Is there a gap in a four-state chain with the moves 02 ↔ 11, 03 ↔ 30, 12 ↔ 21 and 23 ↔ 32?

Each site of an infinite chain has the states |0⟩, |1⟩, |2⟩, |3⟩, and H = Σhᵢ, where hᵢ acts on 2 consecutive sites as 2P₁ + 2P₂ + P₃ + 2P₄ + 2P₅, with orthogonal projectors on
P₁: |02⟩ − |11⟩
P₂: |03⟩ − 2|30⟩
P₃: 2|12⟩ − |21⟩
P₄: |23⟩ − 2|32⟩
P₅: |33⟩
Bound Δ, the infimum of the positive spectrum over all finite defects and domain walls between zero-energy states.

All bounds are rounded outwards (lower ones down, upper ones up). The percentage width comes from the printed bounds, as does the percentage after “at least”, which is rounded down.

The moves conserve the counts N(1) + 2N(2) and N(3). Up to period 3, the repeating patterns on which no term acts are 0, 2, 01, 13 and 001.

Upper bounds. H maps a finite defect in such patterns only to other shapes and positions of it, and any positive level among these is at least Δ (z is the Bloch phase per step, tried at ±1). A search of hundreds of defects for low levels gave these examples:
- …000 3 000… only hops, in steps of 1. On it 5H = 10 − 4z − 4z⁻¹. At z = 1 this is 2/5.
- …222 1 222… only hops, in steps of 1. On it 5H = 5 − 2z − 2z⁻¹. At z = 1 this is 1/5.
- …000 122 000… belongs to a closed class of 21 shapes, which stays in place. Here there is 1 zero mode, and the next level is at most 0.1710.
- …3131 02 000… reaches more than 1000 shapes. Keeping 3, 10, 40, 200, 1000 of them, always adding the narrowest neighbour (widths up to 3, 5, 9, 20, 45), and minimizing ⟨H²⟩/⟨H⟩, which ignores zero modes, gives Δ ≤ 0.400, 0.193, 0.113, 0.0891, 0.08532.

On 3 sites, h₁+h₂ splits the strings on which it acts into connected classes. Those with the lowest nonzero levels are:
003 030 300 (and 2 more with this spectrum): [[2,−4,0], [−4,10,−4], [0,−4,8]]/5, eigenvalues 0, 6/5, 14/5
012 021 102 111: [[4,−2,0,0], [−2,6,0,−5], [0,0,5,−5], [0,−5,−5,10]]/5, characteristic polynomial x(5x³ − 25x² + 34x − 13), eigenvalues 0, 0.662, 1.29, 3.05
022 112 121 202 211: [[5,−5,0,0,0], [−5,9,−2,0,0], [0,−2,5,0,−2], [0,0,0,5,−5], [0,0,−2,−5,6]]/5, characteristic polynomial x(x − 1)(25x³ − 125x² + 171x − 38), eigenvalues 0, 0.274, 1, 2.17, 2.56
023 032 113 302 311: [[7,−4,−5,0,0], [−4,10,0,−4,0], [−5,0,5,0,0], [0,−4,0,13,−5], [0,0,0,−5,5]]/5, characteristic polynomial x(25x⁴ − 200x³ + 534x² − 536x + 152), eigenvalues 0, 0.461, 1.48, 2.52, 3.54
033 303 330 (and 1 more with this spectrum): [[12,−4,0], [−4,10,−4], [0,−4,18]]/5, eigenvalues 6/5, 14/5, 4
120 210: [[4,−2], [−2,1]]/5, eigenvalues 0, 1
122 212 221: [[4,−2,0], [−2,5,−2], [0,−2,1]]/5, eigenvalues 0, 3/5, 7/5
123 132 213 (and 1 more with this spectrum): [[6,−4,−2], [−4,8,0], [−2,0,1]]/5, characteristic polynomial x(25x² − 75x + 42), eigenvalues 0, (15 − √57)/10, (15 + √57)/10

Lower bounds. Let εₘ be the least nonzero level of m consecutive terms with open ends. Terms more than 1 apart commute, so their products are ≥ 0, and ‖h‖ ≤ 2. Squaring the block and adding its translates, as Knabe did, then gives Δ ≥ (mεₘ − 2)/(m − 1), which no length below makes positive. More flexibly, a semidefinite program makes Σᵢⱼhᵢhⱼ/(m − |i − j|) − γΣhᵢ/m + Y⊗1 − 1⊗Y ≥ 0 on the block, where Y acts on the excited states of m − 1 terms, within each class of strings that they connect. Over all translates Y cancels and only distant products are missing, so H² ≥ γH and Δ ≥ γ.
m | largest matrix | εₘ ≥ | in the class of | unknowns in Y | γ | seconds
2 | 5 | 0.2741 | 022 | 5 | fails (≈ −0.54) | 0.03
3 | 16 | 0.1788 | 0122 | 64 | fails (≈ −0.029) | 0.08
4 | 35 | 0.1503 | 00222 | 656 | 0.0547 | 0.8
5 | 128 | 0.1324 | 001222 | 6450 | 0.08434 | 46

What mattered at m = 4. Each version of that inequality is limited by a worst block state (uncertified), whose products at distance 0, 1, … add up to about the best γ, in units of its energy. With Y = 0 it has 25, 43, 23, 9% of its energy on successive terms, whereas Y forces equal shares.
version | % of its energy in the leading parts of h | products by distance | γ
Y = 0 | P₁: 57, P₂: 29, P₄: 13, P₃: 1 | 1.991, −2.443, 0.066, 0.001 | none
no products beyond distance 1 | P₃: 59, P₁: 32, P₂: 5, P₄: 4 | 1.411, −1.564 | none
full | P₁: 42, P₂: 30, P₄: 20, P₃: 8 | 1.9170, −1.9278, 0.0622, 0.0032 | 0.0547

So 0.08434 ≤ Δ ≤ 0.08532, a width of 1.1% of the upper bound. The level ε₅ exceeds Δ by at least 55%.